Ground-state bootstrap of a chain of double wells

On the whole of ℝ³, with ħ = 1, H = ½(p_x² + p_y² + p_z²) + V and
  V = −0.5(x² + y² + z²) + (x⁴ + y⁴ + z⁴) + 0.5[(x² − y²)² + (y² − z²)²].
Bound the ground energy E₀ on both sides.

Bounds, including derived ones, are rounded outwards (lower ones down, upper ones up). Widths, growth factors and percentages come from the printed numbers, and keep two significant digits.

Expanded, V = 1.5x⁴ − x²y² + 2y⁴ − y²z² + 1.5z⁴ − 0.5x² − 0.5y² − 0.5z². The ground state is invariant under z → −z, y → −y, x → −x and (x, z) → (z, x). The partial derivatives of V are
  V_x = 6x³ − 2xy² − x
  V_y = −2x²y + 8y³ − 2yz² − y
  V_z = −2y²z + 6z³ − z
Stationarity, ⟨[H, O]⟩ = 0, gives
  O = xp_x: ⟨p_x²⟩ = 6⟨x⁴⟩ − 2⟨x²y²⟩ − ⟨x²⟩
  O = yp_y: ⟨p_y²⟩ = −2⟨x²y²⟩ + 8⟨y⁴⟩ − 2⟨y²z²⟩ − ⟨y²⟩
So E₀ = ⟨ε⟩, with ε = 4.5x⁴ − 3x²y² + 6y⁴ − 3y²z² + 4.5z⁴ − x² − y² − z².

Every state has ⟨O†O⟩ ≥ 0, and the ground state also has ⟨O†[H, O]⟩ ≥ 0, as O cannot lower its energy. For O = ∂_x + W, with a polynomial W, these are ⟨P⟩ ≥ 0 and ⟨N⟩ ≥ 0, where
  P = xV_x + W² − W_x, N = ½V_xx − 2WV_x + 0.5|∇W|², and likewise in the other variables.

From below:
  O = ∂_x + x: P₁ = 6x⁴ − 2x²y² − 1
  O = ∂_y + y: P₂ = −2x²y² + 8y⁴ − 2y²z² − 1
  O = ∂_z + z: P₃ = −2y²z² + 6z⁴ − 1
  ε − 0.5P₁ − 0.5P₂ − 0.5P₃ = 1.5x⁴ − x²y² + 2y⁴ − y²z² + 1.5z⁴ − x² − y² − z² + 1.5
This equals 0.7 + vᵀGv, where the positive pivots of G's Gaussian elimination show that it is a sum of squares:
  v = (z², y², x², 1), G = [1.5, −0.5, 0, −0.5; −0.5, 2, −0.5, −0.5; 0, −0.5, 1.5, −0.5; −0.5, −0.5, −0.5, 0.8], pivots ≈ 1.5, 1.8, 1.4, 0.050
Hence E₀ ≥ 0.7.

From above:
  O = ∂_x + 3.4x: N₄ = −40.8x⁴ + 13.6x²y² + 15.8x² − y² + 5.28
  O = ∂_y + 3.9y: N₅ = 15.6x²y² − 62.4y⁴ + 15.6y²z² − x² + 19.8y² − z² + 7.105
  O = ∂_z + 3.4z: N₆ = 13.6y²z² − 40.8z⁴ − y² + 15.8z² + 5.28
  −ε − 0.13N₄ − 0.12N₅ − 0.13N₆ = 0.804x⁴ − 0.64x²y² + 1.488y⁴ − 0.64y²z² + 0.804z⁴ − 0.934x² − 1.116y² − 0.934z² − 2.2254
This equals −3.5 + vᵀGv:
  v = (z², y², x², 1), G = [0.804, −0.32, 0, −0.467; −0.32, 1.488, −0.32, −0.558; 0, −0.32, 0.804, −0.467; −0.467, −0.558, −0.467, 1.2746], pivots ≈ 0.80, 1.4, 0.73, 0.031
Hence E₀ ≤ 3.5.

Give weight 1 to x, y and z and weight 2 to each momentum. Both conditions, for all O up to a total weight, and stationarity, for products of two such O, form a semidefinite program in the moments. Its least and greatest ⟨H⟩ bound E₀, and its duals are checked exactly. The width between the bounds is relative to the zero-point energy, E₀ − min V ≈ 2.02.

constraints | free moments | lower | upper | width | seconds
⟨V⟩ with position moments only | 6 | −0.1876 | none | — | 0.03
weight 2, without ⟨O†[H, O]⟩ ≥ 0 | 6 | 0.74 | none | — | 0.05
weight 2 (13 operators) | 6 | 0.74 | 3.45 | 1.3 | 0.08
weight 3 (32 operators) | 14 | 1.818 | 2.03 | 0.10 | 0.2
weight 4 (71 operators) | 27 | 1.83651 | 1.8423 | 0.0029 | 0.3
weight 5 (140 operators) | 49 | 1.8367232 | 1.836750 | 1.3×10⁻⁵ | 1
weight 6 (259 operators) | 81 | 1.83672615 | 1.83672636 | 1.0×10⁻⁷ | 6

Trial states give E₀ ≤ 1.8408 (Hartree product) and E₀ ≤ 1.83672619 (24 oscillator states a variable). The bootstrap's upper bound passes the first at weight 5.

With constraints left out at weight 4, each bound's distance from the opposite end of the best interval, [1.83672615, 1.83672619], grows by the factor in brackets:

restriction | lower | upper
no product of two momenta | 1.8354 (×6.1) | 1.8440 (×1.3)
no O above weight 2 mixes variables | 1.766 (×330) | 2.03 (×35)
⟨O†O⟩ only without momenta | 0.99 (×3900) | 2.32 (×87)
⟨O†O⟩ only to weight 3 | 1.819 (×82) | 1.927 (×16)
no O of weight 4 acts on y | 1.8289 (×36) | 1.936 (×18)

The same constraints bound other means. The further columns are uncertified.

mean of | certified at weight 4 | a loose optimum at weight 2, without ⟨O†[H, O]⟩ ≥ 0 | Hartree product state
x² | [0.2924, 0.2951] | 0.50 | 0.29
y² | [0.2734, 0.2767] | 0.50 | 0.27
x²y² | [0.0838, 0.0861] | 0.25 | 0.081
x²z² | [0.0854, 0.0881] | 0.25 | 0.086
x⁴ | [0.2252, 0.2264] | 0.25 | 0.22
p_x² | [0.8899, 0.8924] | 0.50 | 0.89

The covariance of x² and y² is in [0.0021, 0.0062], so they are correlated. A Gaussian with variances 0.27, 0.25 and 0.27 gives E₀ ≤ 1.9271, above the best upper bound by 4.5% of the zero-point energy. The harmonic approximation min V + ½Σω, with min V ≈ −0.188 and ω ≈ 1.41, 1.73, 2.24, gives 2.502, which is provably too high.